The magnetization curve of a spin-½ Heisenberg strip with two sites, two triangles and four squares per cell

Each cell n ∈ ℤ has spins aₙ and bₙ of length ½ (ħ = 1), and

H = H₀ − h Sᶻ_total, with H₀ = Σₙ [aₙ·bₙ + bₙ·aₙ₊₂ + aₙ·aₙ₊₁ + aₙ·aₙ₊₂ + bₙ·bₙ₊₁].

Bound M, the ground state's Sᶻ per cell, for h ≥ 0.

Bounds on energies, M and h are rounded outwards (lower ones down, upper ones up). Widths come from the printed bounds.

Let e(h) be the ground-state energy per cell. At h = 0.8, the translates of

K = a₁·b₁ + b₁·a₃ + 0.5 a₁·a₂ + 0.5 a₂·a₃ + a₁·a₃ + b₁·b₂ − 0.35 aᶻ₁ − 0.1 aᶻ₂ − 0.35 aᶻ₃ − 0.6 bᶻ₁ − 0.2 bᶻ₂

add up to H. The lowest sectors of K begin at −0.534 for total Sᶻ = −3/2 (5 states), −1.489 for −½ (10), −1.597 for ½ (10) and −1.118 for 3/2 (5). So e(0.8) ≥ −1.597.

Below, L ≤ e comes in the same way from clusters of up to nine spins, with the best added operator that cancels between translates. These are separate certificates, which are not printed, and L(0.8) = −1.278 improves on the bound from K. A matrix-product state with ⟨H₀⟩ ≤ ε and magnetization m (both rounded safely) gives e ≤ U = ε − hm, rounded up. Reversing all spins shows that M ≥ 0 for h > 0. A ground state at h is a trial state at h′, so (h′ − h)M ≤ U(h) − L(h′), and the best h′ on each side gives the last column. A cluster certificate proves M = 1 for h > 4.173.

h | ε | m | U | L | proved M
0 | −1.2433 | 0 | −1.2433 | −1.255 | within ±0.032
0.4 | −1.2433 | 0 | −1.2433 | −1.256 | 0 to 0.087
0.8 | −1.1745 | 0.0987 | −1.2534 | −1.278 | 0 to 0.24
1.2 | −1.0748 | 0.1996 | −1.3143 | −1.349 | 0.09 to 0.32
1.6 | −0.9612 | 0.281 | −1.4108 | −1.443 | 0.16 to 0.40
2 | −0.8174 | 0.3607 | −1.5388 | −1.569 | 0.23 to 0.47
2.4 | −0.6084 | 0.4554 | −1.7013 | −1.725 | 0.33 to 0.57
2.8 | −0.2444 | 0.5947 | −1.9095 | −1.926 | 0.46 to 0.71
3.2 | 0.044 | 0.6923 | −2.1713 | −2.193 | 0.61 to 0.76
3.6 | 0.1697 | 0.7293 | −2.4557 | −2.475 | 0.66 to 0.83
4 | 0.7177 | 0.8705 | −2.7643 | −2.785 | 0.72 to 0.97
4.4 | 1.25 | 1 | −3.15 | −3.15 | 1

The trial states stay at m ≈ 0 from h = 0 to 0.4, but with U − L up to 0.0127 there, M is held only loosely. The trial state at h = 0 has, averaged over n, ⟨aₙ·bₙ⟩ = −0.335, ⟨bₙ·aₙ₊₂⟩ = −0.335, ⟨aₙ·aₙ₊₁⟩ = −0.343, ⟨aₙ·aₙ₊₂⟩ = 0.111 and ⟨bₙ·bₙ₊₁⟩ = −0.342.

At h = 0.4, the rows 0 and 0.8 give (−1.255 + 1.2433)/0.4 ≤ M ≤ (−1.2433 + 1.278)/0.4. That interval depends on the cluster (a run of sites in the order a₁, b₁, a₂, …) as follows. The row a₁…a₃ beats the −1.597 of K on the same cluster, because K has only simple weights and no other added operator.

best of up to three clusters of each length, by the sum of both L | L(0) | L(0.8) | M(0.4) | width, as a part of saturation | time
a₁…a₃ | −1.50001 | −1.517 | 0 to 0.69 | 69% | 0.07 s
b₁…a₄ | −1.304 | −1.354 | 0 to 0.28 | 28% | 0.1 s
a₁…a₄ | −1.268 | −1.314 | 0 to 0.18 | 18% | 0.2 s
b₁…a₅ | −1.262 | −1.291 | 0 to 0.12 | 12% | 0.5 s
first table (up to 9 spins) | −1.255 | −1.278 | 0 to 0.087 | 8.7% | 5 s

The rounded table can't prove an exactly flat plateau, but it limits how wide one can be. A state of magnetization M has ⟨H₀⟩ ≥ L + hM for every row of the first table. To be a ground state it must lie at or below every trial energy, which is possible only between the fields listed here for chosen values of M.

M | ⟨H₀⟩ ≥ | lowest h | highest h
0 | −1.255 | 0 | (−1.1745 + 1.255)/0.0987 ≤ 0.82
1/2 | −0.525 | (−0.525 + 0.8174)/(0.5 − 0.3607) ≥ 2.09 | (0.044 + 0.525)/(0.6923 − 0.5) ≤ 2.96